Kerr modes with hopping on a square with a triangular roof

The a are boson annihilation operators, with no limit on the numbers n = a†a. Enclose the lowest eigenvalue E₀ of
  (a) H = 6a₁†a₁ + 6a₂†a₂ − 4a₃†a₃ − 4a₄†a₄ − 4a₅†a₅ + a₁†²a₁² + a₂†²a₂² + a₃†²a₃² + a₄†²a₄² + 2a₅†²a₅² − (8a₁ + 8a₂ + 8a₃ + 8a₄ + 3a₅ + 2a₂†a₁ + 3a₄†a₁ + 4a₅†a₁ + 3a₃†a₂ + 4a₅†a₂ + 2a₄†a₃ + h.c.)
  (b) H = −8a₁†a₁ − 8a₂†a₂ − 8a₃†a₃ − 8a₄†a₄ + 2a₁†²a₁² + 2a₂†²a₂² + a₃†²a₃² + a₄†²a₄² + 3a₅†²a₅² − (3a₁ + 3a₂ + 6a₃ + 6a₄ + 8a₅ + 6a₂†a₁ + 3a₄†a₁ + 3a₅†a₁ + 3a₃†a₂ + 3a₅†a₂ + 6a₄†a₃ + h.c.)
  (c) H = 2a₁†a₁ + 2a₂†a₂ + a₃†a₃ + a₄†a₄ + a₅†a₅ + a₁†²a₁² + a₂†²a₂² + a₃†²a₃² + a₄†²a₄² + 2a₅†²a₅² − (2a₁ + 2a₂ + 3a₃ + 3a₄ + 12a₅ + 2a₂†a₁ + 2a₄†a₁ + 2a₅†a₁ + 2a₃†a₂ + 2a₅†a₂ + 3a₄†a₃ + h.c.)

(a) With |A|² = A†A, put each term that changes the n's into a square:
  2|a₁ − a₂|² = 2a₁†a₁ + 2a₂†a₂ − (2a₂†a₁ + h.c.)
  (1/4)|4a₁ − 3a₄|² = 4a₁†a₁ + (9/4)a₄†a₄ − (3a₄†a₁ + h.c.)
  4|a₁ − a₅|² = 4a₁†a₁ + 4a₅†a₅ − (4a₅†a₁ + h.c.)
  (1/4)|4a₂ − 3a₃|² = 4a₂†a₂ + (9/4)a₃†a₃ − (3a₃†a₂ + h.c.)
  4|a₂ − a₅|² = 4a₂†a₂ + 4a₅†a₅ − (4a₅†a₂ + h.c.)
  2|a₃ − a₄|² = 2a₃†a₃ + 2a₄†a₄ − (2a₄†a₃ + h.c.)
  4|−2 + a₁|² = 16 + 4a₁†a₁ − (8a₁ + h.c.)
  4|−2 + a₂|² = 16 + 4a₂†a₂ − (8a₂ + h.c.)
  (4/5)|−5 + 2a₃|² = 20 + (16/5)a₃†a₃ − (8a₃ + h.c.)
  (4/5)|−5 + 2a₄|² = 20 + (16/5)a₄†a₄ − (8a₄ + h.c.)
  (3/2)|−2 + a₅|² = 6 + (3/2)a₅†a₅ − (3a₅ + h.c.)
Since a†²a² = n(n − 1), what is left is −78 and a function of each whole number n:
  n₁(n₁ − 1) − 8n₁ ≥ −20, at n₁ = 4
  n₂(n₂ − 1) − 8n₂ ≥ −20, at n₂ = 4
  n₃(n₃ − 1) − (229/20)n₃ ≥ −387/10, at n₃ = 6
  n₄(n₄ − 1) − (229/20)n₄ ≥ −387/10, at n₄ = 6
  2n₅(n₅ − 1) − (27/2)n₅ ≥ −30, at n₅ = 4
The squares are nonnegative, so adding all this gives E₀ ≥ −1127/5 = −225.4.

For an upper bound, take coherent states with α = (2, 2, 2.5, 2.5, 2), which replace each a and a† by its α. Then ⟨H⟩ = 6·4 + 6·4 − 4·6.25 − 4·6.25 − 4·4 + 16 + 16 + 39.0625 + 39.0625 + 2·16 − 16·2 − 16·2 − 16·2.5 − 16·2.5 − 6·2 − 4·4 − 6·5 − 8·4 − 6·5 − 8·4 − 4·6.25 = −196.875.

Hence −225.4 ≤ E₀ ≤ −196.875, a gap of 14% of the trial energy's depth below the vacuum (at 0).

(b) Take
  6|a₁ − a₂|² = 6a₁†a₁ + 6a₂†a₂ − (6a₂†a₁ + h.c.)
  (1/4)|4a₁ − 3a₄|² = 4a₁†a₁ + (9/4)a₄†a₄ − (3a₄†a₁ + h.c.)
  (1/2)|2a₁ − 3a₅|² = 2a₁†a₁ + (9/2)a₅†a₅ − (3a₅†a₁ + h.c.)
  (1/4)|4a₂ − 3a₃|² = 4a₂†a₂ + (9/4)a₃†a₃ − (3a₃†a₂ + h.c.)
  (1/2)|2a₂ − 3a₅|² = 2a₂†a₂ + (9/2)a₅†a₅ − (3a₅†a₂ + h.c.)
  6|a₃ − a₄|² = 6a₃†a₃ + 6a₄†a₄ − (6a₄†a₃ + h.c.)
  (3/2)|−2 + a₁|² = 6 + (3/2)a₁†a₁ − (3a₁ + h.c.)
  (3/2)|−2 + a₂|² = 6 + (3/2)a₂†a₂ − (3a₂ + h.c.)
  2|−3 + a₃|² = 18 + 2a₃†a₃ − (6a₃ + h.c.)
  2|−3 + a₄|² = 18 + 2a₄†a₄ − (6a₄ + h.c.)
  4|−2 + a₅|² = 16 + 4a₅†a₅ − (8a₅ + h.c.)
What is left is −64 and
  2n₁(n₁ − 1) − (43/2)n₁ ≥ −69, at n₁ = 6
  2n₂(n₂ − 1) − (43/2)n₂ ≥ −69, at n₂ = 6
  n₃(n₃ − 1) − (73/4)n₃ ≥ −185/2, at n₃ = 10
  n₄(n₄ − 1) − (73/4)n₄ ≥ −185/2, at n₄ = 10
  3n₅(n₅ − 1) − 13n₅ ≥ −21, at n₅ = 3
So E₀ ≥ −408.

For an upper bound, take coherent states with α = (2.5, 2.5, 3, 3, 1.5). Then ⟨H⟩ = −8·6.25 − 8·6.25 − 8·9 − 8·9 + 2·39.0625 + 2·39.0625 + 81 + 81 + 3·5.0625 − 6·2.5 − 6·2.5 − 12·3 − 12·3 − 16·1.5 − 12·6.25 − 6·7.5 − 6·3.75 − 6·7.5 − 6·3.75 − 12·9 = −354.5625.

Hence −408 ≤ E₀ ≤ −354.5625, a gap of 15% of the trial energy's depth below the vacuum (at 0).

(c) Take
  2|a₁ − a₂|² = 2a₁†a₁ + 2a₂†a₂ − (2a₂†a₁ + h.c.)
  2|a₁ − a₄|² = 2a₁†a₁ + 2a₄†a₄ − (2a₄†a₁ + h.c.)
  2|a₁ − a₅|² = 2a₁†a₁ + 2a₅†a₅ − (2a₅†a₁ + h.c.)
  2|a₂ − a₃|² = 2a₂†a₂ + 2a₃†a₃ − (2a₃†a₂ + h.c.)
  2|a₂ − a₅|² = 2a₂†a₂ + 2a₅†a₅ − (2a₅†a₂ + h.c.)
  3|a₃ − a₄|² = 3a₃†a₃ + 3a₄†a₄ − (3a₄†a₃ + h.c.)
  |−2 + a₁|² = 4 + a₁†a₁ − (2a₁ + h.c.)
  |−2 + a₂|² = 4 + a₂†a₂ − (2a₂ + h.c.)
  (3/2)|−2 + a₃|² = 6 + (3/2)a₃†a₃ − (3a₃ + h.c.)
  (3/2)|−2 + a₄|² = 6 + (3/2)a₄†a₄ − (3a₄ + h.c.)
  (4/5)|−5 + 3a₅|² = 20 + (36/5)a₅†a₅ − (12a₅ + h.c.)
What is left is −40 and
  n₁(n₁ − 1) − 5n₁ ≥ −9, at n₁ = 3
  n₂(n₂ − 1) − 5n₂ ≥ −9, at n₂ = 3
  n₃(n₃ − 1) − (11/2)n₃ ≥ −21/2, at n₃ = 3
  n₄(n₄ − 1) − (11/2)n₄ ≥ −21/2, at n₄ = 3
  2n₅(n₅ − 1) − (51/5)n₅ ≥ −93/5, at n₅ = 3
So E₀ ≥ −488/5 = −97.6.

For an upper bound, take coherent states with α = (1.6, 1.6, 1.6, 1.6, 1.6). Then ⟨H⟩ = 2·2.56 + 2·2.56 + 2.56 + 2.56 + 2.56 + 6.5536 + 6.5536 + 6.5536 + 6.5536 + 2·6.5536 − 4·1.6 − 4·1.6 − 6·1.6 − 6·1.6 − 24·1.6 − 4·2.56 − 4·2.56 − 4·2.56 − 4·2.56 − 4·2.56 − 6·2.56 = −79.7184.

Hence −97.6 ≤ E₀ ≤ −79.7184, a gap of 22% of the trial energy's depth below the vacuum (at 0).